Casimir inequalities for a spin-(3/2, ½, 3/2, ½) Heisenberg strip with four sites per cell

Each cell n ∈ ℤ has spins aₙ, bₙ, cₙ and dₙ of lengths 3/2, ½, 3/2 and ½ (ħ = 1), and

H = Σₙ [aₙ·cₙ + aₙ·dₙ + dₙ·cₙ₊₁ + bₙ·aₙ₊₁ + cₙ·bₙ₊₁].

Bound the ground-state energy per cell, e, in exact rationals by adding angular momenta.

Bounds and percentage ranges are rounded outwards (lower ends down, upper ends up), but a fraction's decimal after ≈ is rounded to the nearest. The gap and percentages come from the printed bounds.

Averaged over n, let x = ⟨aₙ·cₙ⟩, y = ⟨aₙ·dₙ + dₙ·cₙ₊₁⟩/2 and z = ⟨bₙ·aₙ₊₁ + cₙ·bₙ₊₁⟩/2, so that e = x + 2y + 2z. A block here is two groups of spins, with one coupling inside each and one between them. The pairs in a group of total length A add up to [A(A + 1) − Σs(s + 1)]/2, and groups of lengths A ≥ B have a scalar product in [−B(A + 1), AB]. A block's lowest level, averaged over its images under the lattice's symmetries, is a linear inequality on the means, and a linear program combines these.

Single bonds give x ≥ −15/4, y ≥ −5/4 and z ≥ −5/4, so e ≥ −15/4 − 5/2 − 5/2 = −35/4 = −8.75.

Blocks of three spins:
- c₁·(a₁ + b₂) ≥ −3/2×(2 + 1), so x + z ≥ −9/2 (the last optimum had −5).
- d₁·(a₁ + c₂) ≥ −½×(3 + 1), so y ≥ −1 (was −5/4).
- b₂·(c₁ + a₃) ≥ −½×(3 + 1), so z ≥ −1 (was −5/4).
Then e = (x + z) + 2y + z ≥ −9/2 − 2 − 1 = −15/2 = −7.5. An optimal point is x = −7/2, y = −1, z = −1.

Blocks of four spins:
- a₂·(b₁ + c₂ + d₂) ≥ −3/2×(5/2 + 1), so x + y + z ≥ −21/4 (was −11/2).
Then e = (x + y + z) + y + z ≥ −21/4 − 1 − 1 = −29/4 = −7.25. An optimal point is x = −13/4, y = −1, z = −1. Such blocks of five or six gain nothing in x, y and z alone.

Bring in the uncoupled p = ⟨aₙ·bₙ + bₙ·cₙ⟩/2, q = ⟨aₙ·bₙ₊₁ + bₙ·cₙ₊₁⟩/2 and r = ⟨aₙ·cₙ₊₁⟩, which must cancel in the end:
- (a₁ + c₁ + b₂)² ≥ 3/4 (spin ½ or more) puts its three pairs' sum at or above (3/4 − 2×15/4 − 3/4)/2, so x + z + q ≥ −15/4.
- With a₁ + c₁ of length 0, 1, 2 or 3, −2 b₁·(a₁ + c₁) + a₁·c₁ is at least 0 − 15/4 = −15/4, −1 − 11/4 = −15/4, −2 − 3/4 = −11/4 or −3 + 9/4 = −3/4, so x − 4p ≥ −15/4.
- With a₁ + c₂ of length 0, 1, 2 or 3, 6 d₁·(a₁ + c₂) + a₁·c₂ is at least 0 − 15/4 = −15/4, −6 − 11/4 = −35/4, −9 − 3/4 = −39/4 or −12 + 9/4 = −39/4, so 12y + r ≥ −39/4.
- With a₁ + b₁ of length 1 or 2, −4 c₂·(a₁ + b₁) + 3 a₁·b₁ is at least −6 − 15/4 = −39/4 or −12 + 9/4 = −39/4, so 3p − 4q − 4r ≥ −39/4.
Then e = (154/173)(x + y + z) + (16/173)(x + z + q) + (3/173)(x − 4p) + (16/173)(12y + r) + (176/173)z + (4/173)(3p − 4q − 4r) ≥ −1617/346 − 60/173 − 45/692 − 156/173 − 176/173 − 39/173 = −5003/692 ≈ −7.2298. An optimal point is x = −2263/692, y = −339/346, z = −1, p = 83/692, q = 90/173, r = 1389/692.

All two-group blocks of up to six among seven consecutive spins (ordered a₁, b₁, c₁, d₁, a₂, …), with 15 unknowns, give e ≥ −7.0850 from 15 inequalities, a separate certificate that is not printed. The uncoupled p, q and r were picked with hindsight, by trying subsets of the means in this program's certificate.

From above, take products of blocks in which two groups at full length are coupled to their least total spin. The projection theorem gives the moments, and a bond between blocks has their product. Periods of 1 and 2 cells were searched.
- Single spins, repeated every two cells: point a₁, b₁, b₂, c₂, d₂ up and c₁, d₁, a₂ down. Then x = −9/4, y = −3/4 and z = (−2×3/4 + 2×3/4)/4 = 0, so e ≤ −15/4 = −3.75.
- Pairs, repeated every two cells: couple c₁ with b₂ to total spin 1, pointing down, so that ⟨c₁·b₂⟩ = −5/4, ⟨cᶻ₁⟩ = −5/4 and ⟨bᶻ₂⟩ = 1/4; likewise a₂ with d₂, pointing down; likewise c₂ with b₃, pointing up; point a₁ up and d₁ down. Then x = (−15/8 − 25/16)/2 = −55/32, y = (−3/4 − 5/4 − 5/8 − 5/16)/4 = −47/64 and z = (5/16 + 3/8 − 2×5/4)/4 = −29/64, so e ≤ −131/32 ≈ −4.0938.
- Up to five spins, repeated every cell: couple a₁ + b₂ (spin 2) with c₁ + d₁ (spin 2) to a singlet, so that, for example, ⟨a₁·c₁⟩ = −27/8, ⟨a₁·d₁⟩ = −9/8 and ⟨d₁·b₂⟩ = −3/8. Then x = −27/8, y = (−9/8 + 0)/2 = −9/16 and z = (0 − 9/8)/2 = −9/16, so e ≤ −45/8 = −5.625.

Numerically, locally translation-invariant density matrices on 8 spins certify e ≥ −7.024 (2 s for the best cluster tried), and a matrix-product state of bond dimension 32 certifies e ≤ −6.454 (2 s). The gap between the rational bounds −7.0850 (from all two-group blocks) and −45/8 is 1.46, about 23% of |e| ≈ 6.454. By the numerical bounds, the rational lower bound's own error is 4 to 44% of that gap.

The matrix-product state has x = −3.0587, y = −0.8444, z = −0.8535, p = 0.0574, q = 0.5406 and r = 0.9893 (uncertified). Its excess over −5003/692, which includes its own error, is the sum of each inequality's slack times its multiplier:

inequality | slack | multiplier | product
x + y + z ≥ −21/4 | 0.4934 | 154/173 | 0.4392
x + z + q ≥ −15/4 | 0.3784 | 16/173 | 0.0350
x − 4p ≥ −15/4 | 0.4617 | 3/173 | 0.0080
12y + r ≥ −39/4 | 0.6065 | 16/173 | 0.0561
z ≥ −1 | 0.1465 | 176/173 | 0.1490
3p − 4q − 4r ≥ −39/4 | 3.8026 | 4/173 | 0.0879

These products, from the rounded means, add up to 0.7752.

With coupling J on the z bonds, e = x + 2y + 2Jz. Keep to coupled pairs. Other blocks then matter too:
- a₁·(c₁ + d₁) ≥ −3/2×(2 + 1), so x + y ≥ −9/2.

J | optimal x, y, z | e ≥
0 to 1/2 | −7/2, −1, −3/4 | −11/2 − (3/2)J
1/2 to 4 | −13/4, −1, −1 | −21/4 − 2J